11 to 68 fermions held together by a Coulomb-plus-linear potential in two dimensions

N identical fermions move in the two-dimensional continuum at zero total momentum, with H = Σpᵢ²/2m + Σv(rᵢⱼ) over all pairs and v(r) = r − 2/r. Units are ħ = m = 1. They have four spin states. Bound the bottom E of the spectrum when these hold 3 + 3 + 3 + 2, 5 + 3 + 2 + 2, 8 + 8 + 5 + 5 or 21 + 20 + 19 + 8 particles.

Bounds are rounded outwards (lower ones down, upper ones up), with each boson energy in the summary rounded up. Gaps come from the printed numbers.

Pairs. At zero total momentum H is the sum over pairs of ap² + v with a = 2/N (Hall–Post), so an even pair is above that operator's lowest even level, and an odd pair above its lowest odd one. Even pairs outnumber odd ones by at most Σ(column − row) over the Young diagram whose columns are the spin populations.
Stars. H is also half the sum, over each choice of a central particle, of the others moving independently around it in ap² + v with a = 1/(N − 1) (Lévy-Leblond). They must fill its levels by Pauli's rule. Let Fₙ be the sum of the lowest n states; labels such as 1p count the levels within a partial wave. A spin state with n particles then contributes [(N − n)Fₙ + nFₙ₋₁]/2.
Upper bounds come from determinants of oscillator orbitals, the lowest being exp(−r²/2s), filled in the order x, y, xx, xy, …. With Q quanta, their internal kinetic energy is (Q + (N − 1))/2s, and their potential energy is a sum of Talmi integrals Iₖ, the means of v in the densities r²ᵏ exp(−r²/2s). As v is concave in r², any tangent α + λr² lies above it, and that solvable problem bounds E from the same side (envelope theory).

N = 3 + 3 + 3 + 2. At a = 2/11 the even and odd levels are at least −21.91 and −1.93. The diagram gives 5, so at least 25 of the 55 pairs are odd, and E ≥ 30 × (−21.91) + 25 × (−1.93) ≥ −706. At a = 1/10 the lowest states are at or above −39.96 (1s) and −4.16 (1p ×2), so E ≥ 12 F₃ + 9 F₂ + F₁ = 12 × (−48.28) + 9 × (−44.12) + 1 × (−39.96) ≥ −1017. The determinant has Q = 7 and ⟨H⟩ = 8.5/s + (51/2)I₀ + (41/2)I₁ + 9I₂. At s = 0.0285, I₀, I₁, … ≈ −14.636, −7.1066, −5.1713, so ⟨H⟩ ≈ 298 − 565 and E ≤ −267. The tangent at r = 0.472 has α ≈ −6.120 and λ ≈ 10.57, so E ≤ 55α + 17√(22λ) ≤ −77.

N = 5 + 3 + 2 + 2. At a = 1/6 the even and odd levels are at least −23.92 and −2.20. The diagram gives −2, so at least 34 of the 66 pairs are odd, and E ≥ 32 × (−23.92) + 34 × (−2.20) ≥ −841. At a = 1/11 the lowest states are at or above −43.96 (1s), −4.63 (1p ×2), −4.58 (2s) and −1.14 (1d ×2), so E ≥ 3.5 F₅ + 2.5 F₄ + 4.5 F₃ + 11.5 F₂ + 2 F₁ = 3.5 × (−58.94) + 2.5 × (−57.80) + 4.5 × (−53.22) + 11.5 × (−48.59) + 2 × (−43.96) ≥ −1237. The determinant has Q = 10 and ⟨H⟩ = 10.5/s + (213/8)I₀ + (225/8)I₁ + (15/8)I₂ + (75/8)I₃. At s = 0.0334, I₀, I₁, … ≈ −13.487, −6.5143, −4.7139, −3.7851, so ⟨H⟩ ≈ 314.4 − 586.6 and E ≤ −272. The tangent at r = 0.533 has α ≈ −5.362 and λ ≈ 7.542, so E ≤ 66α + 21√(24λ) ≤ −71.

N = 8 + 8 + 5 + 5. At a = 1/13 the even and odd levels are at least −51.97 and −5.55. The diagram gives −43, so at least 184 of the 325 pairs are odd, and E ≥ 141 × (−51.97) + 184 × (−5.55) ≥ −8349. At a = 1/25 the lowest states are at or above −99.99 (1s), −11.00 (1p ×2), −10.98 (2s), −3.71 (1d ×2) and −3.65 (2p ×2), so E ≥ 18 F₈ + 8 F₇ + 21 F₅ + 5 F₄ = 18 × (−147.69) + 8 × (−144.04) + 21 × (−136.68) + 5 × (−132.97) ≥ −7346. The determinant has Q = 40 and ⟨H⟩ = 32.5/s + ⟨V⟩. At s = 0.0185, ⟨H⟩ ≈ 1756.8 − 3332.7 and E ≤ −1575. The tangent at r = 0.469 has α ≈ −6.162 and λ ≈ 10.76, so E ≤ 325α + 65√(52λ) ≤ −465.

N = 21 + 20 + 19 + 8. At a = 1/34 the even and odd levels are at least −136.0 and −15.1. The diagram gives −517, so on average at least 1397.5 of the 2278 pairs are odd, and E ≥ 880.5 × (−136.0) + 1397.5 × (−15.1) ≥ −140851. At a = 1/67 the lowest states are at or above −268.0 (1s), −29.8 (1p ×2, 2s), −10.7 (1d ×2), −10.6 (2p ×2, 3s), −5.3 (1f ×2, 2d ×2, 3p ×2), −5.2 (4s), −3.0 (1g ×2, 2f ×2) and −2.9 (3d ×2), so E ≥ 23.5 F₂₁ + 34.5 F₂₀ + 34.5 F₁₉ + 9.5 F₁₈ + 30 F₈ + 4 F₇ = 23.5 × (−462.5) + 34.5 × (−459.6) + 34.5 × (−456.6) + 9.5 × (−453.6) + 30 × (−400.0) + 4 × (−389.4) ≥ −60345. The determinant has Q = 209 and ⟨H⟩ = 138/s + ⟨V⟩. At s = 0.0108, ⟨H⟩ ≈ 12778 − 24289 and E ≤ −11511. The tangent at r = 0.453 has α ≈ −6.3960 and λ ≈ 11.861, so E ≤ 2278α + 276√(136λ) ≤ −3484.

Summary. The first bound puts every pair in the even level. The gap is between the best lower bound and the upper one, relative to the trial state's kinetic energy.
N | no Pauli rule | parity | stars | upper bound | gap
3 + 3 + 3 + 2 | −1206 | −706 | −1017 | −267 | 147% (parity)
5 + 3 + 2 + 2 | −1579 | −841 | −1237 | −272 | 181% (parity)
8 + 8 + 5 + 5 | −16891 | −8349 | −7346 | −1575 | 328% (stars)
21 + 20 + 19 + 8 | −309808 | −140851 | −60345 | −11511 | 382% (stars)
Subtracting the energy of a Gaussian state of as many bosons proves that antisymmetry costs at least −706 + 945 = 239 for N = 11, −841 + 1238 = 397 for N = 12, −7346 + 13260 = 5914 for N = 26 and −60345 + 243288 = 182943 for N = 68.